Ground-state bootstrap of coupled anharmonic modes

On the whole of ℝ², with ħ = 1, H = ½(p_x² + p_y²) + V and
  V = 0.25x⁴ + 0.25y⁴ + x²y² − 0.5xy².
Bound the ground energy E₀ on both sides.

Bounds, including derived ones, are rounded outwards (lower ones down, upper ones up). Widths, growth factors and percentages come from the printed numbers, and keep two significant digits.

The ground state is invariant under y → −y. The partial derivatives of V are
  V_x = x³ + 2xy² − 0.5y²
  V_y = 2x²y + y³ − xy
Stationarity, ⟨[H, O]⟩ = 0, gives
  O = xp_x: ⟨p_x²⟩ = ⟨x⁴⟩ + 2⟨x²y²⟩ − 0.5⟨xy²⟩
  O = yp_y: ⟨p_y²⟩ = 2⟨x²y²⟩ + ⟨y⁴⟩ − ⟨xy²⟩
  O = p_x: ⟨x³⟩ + 2⟨xy²⟩ − 0.5⟨y²⟩ = 0
So E₀ = ⟨ε⟩, with ε = 0.75x⁴ + 3x²y² + 0.75y⁴ − 1.25xy².

Every state has ⟨O†O⟩ ≥ 0, and the ground state also has ⟨O†[H, O]⟩ ≥ 0, as O cannot lower its energy. For O = ∂_x + W, with a polynomial W, these are ⟨P⟩ ≥ 0 and ⟨N⟩ ≥ 0, where
  P = xV_x + W² − W_x, N = ½V_xx − 2WV_x + 0.5|∇W|², and likewise in the other variables.

From below:
  O = ∂_x − 0.2 + x + 0.1x² + 0.1y²: P₁ = 1.01x⁴ + 2.02x²y² + 0.01y⁴ + 0.2x³ − 0.3xy² + 0.96x² − 0.04y² − 0.6x − 0.96
  O = ∂_y + y − 0.4xy: P₂ = 2.16x²y² + y⁴ − 1.8xy² + y² + 0.4x − 1
  ε − 0.5P₁ − 0.5P₂ = 0.245x⁴ + 0.91x²y² + 0.245y⁴ − 0.1x³ − 0.2xy² − 0.48x² − 0.48y² + 0.1x + 0.98
This equals 0.72 + Σ vᵀGv, where the positive pivots of G's Gaussian elimination show that it is a sum of squares:
  v = (y², x², x, 1), G = [0.245, 0.2415, −0.0493, −0.2452; 0.2415, 0.245, −0.05, −0.246; −0.0493, −0.05, 0.012, 0.05; −0.2452, −0.246, 0.05, 0.26], pivots ≈ 0.25, 0.0070, 0.0018, 0.012
  v = (xy, y), G = [0.427, −0.0507; −0.0507, 0.0104], pivots ≈ 0.43, 0.0044
Hence E₀ ≥ 0.72.

From above:
  O = ∂_x + 1.9x: N₃ = −3.8x⁴ − 7.6x²y² + 1.9xy² + 1.5x² + y² + 1.805
  O = ∂_y + 1.9y: N₄ = −7.6x²y² − 3.8y⁴ + 3.8xy² + x² + 1.5y² − 0.5x + 1.805
  −ε − 0.26N₃ − 0.26N₄ − 0.09V_x = 0.238x⁴ + 0.952x²y² + 0.238y⁴ − 0.09x³ − 0.412xy² − 0.65x² − 0.605y² + 0.13x − 0.9386
This equals −1.42 + Σ vᵀGv:
  v = (y², x², x, 1), G = [0.238, 0.236, −0.046, −0.3305; 0.236, 0.238, −0.045, −0.33; −0.046, −0.045, 0.01, 0.065; −0.3305, −0.33, 0.065, 0.4814], pivots ≈ 0.24, 0.0040, 0.0010, 0.019
  v = (xy, y), G = [0.48, −0.16; −0.16, 0.056], pivots ≈ 0.48, 0.0027
Hence E₀ ≤ 1.42.

Give weight 1 to x and y and weight 2 to each momentum. Both conditions, for all O up to a total weight, and stationarity, for products of two such O, form a semidefinite program in the moments. Its least and greatest ⟨H⟩ bound E₀, and its duals are checked exactly. The width between the bounds is relative to the zero-point energy, E₀ − min V ≈ 0.992.

constraints | free moments | lower | upper | width | seconds
⟨V⟩ with position moments only | 8 | −0.0033 | none | — | 0.02
weight 2, without ⟨O†[H, O]⟩ ≥ 0 | 7 | 0.737 | none | — | 0.03
weight 2 (8 operators) | 10 | 0.737 | 1.385 | 0.65 | 0.04
weight 3 (16 operators) | 20 | 0.9857 | 1.021 | 0.036 | 0.07
weight 4 (30 operators) | 30 | 0.988615 | 0.98916 | 5.5×10⁻⁴ | 0.2
weight 5 (50 operators) | 48 | 0.988629878 | 0.98863063 | 7.6×10⁻⁷ | 0.7
weight 6 (80 operators) | 65 | 0.988629905 | 0.988629912 | 7.1×10⁻⁹ | 2

Trial states give E₀ ≤ 1.001 (Hartree product) and E₀ ≤ 0.988629906 (44 oscillator states a variable). The bootstrap's upper bound passes the first at weight 4.

With constraints left out at weight 4, each bound's distance from the opposite end of the best interval, [0.988629905, 0.988629906], grows by the factor in brackets:

restriction | lower | upper
momenta appear in no product | 0.9814 (×490) | 1.363 (×710)
no product of two momenta | 0.98851 (×8.0) | 0.98922 (×1.1)
⟨O†O⟩ only without momenta | 0.778 (×14000) | 1.054 (×120)
⟨O†[H, O]⟩ ≥ 0 only to weight 3, stationarity kept | 0.9858 (×190) | 1.020 (×59)
no O of weight 4 acts on y | 0.9872 (×96) | 1.015 (×50)

The same constraints bound other means. The further columns are uncertified.

mean of | certified at weight 4 | a loose optimum at weight 2, without ⟨O†[H, O]⟩ ≥ 0 | Hartree product state
x | [0.09546, 0.09619] | 0.10 | 0.11
x² | [0.3887, 0.3899] | 0.50 | 0.38
y² | [0.3907, 0.3920] | 0.52 | 0.38
x²y² | [0.13621, 0.13701] | 0.0055 | 0.15
x⁴ | [0.4233, 0.4249] | 0.53 | 0.41
p_x² | [0.67228, 0.67295] | 0.51 | 0.68

The covariance of x² and y² is in [−0.0167, −0.0148], so they are anticorrelated. A Gaussian with variances 0.37 and 0.38, centred at (0.1, 0), gives E₀ ≤ 1.0088, above the best upper bound by 2.0% of the zero-point energy. The harmonic approximation min V + ½Σω, with min V ≈ −0.0032 and ω ≈ 0.474, 0.630, gives 0.5488, which is provably too low.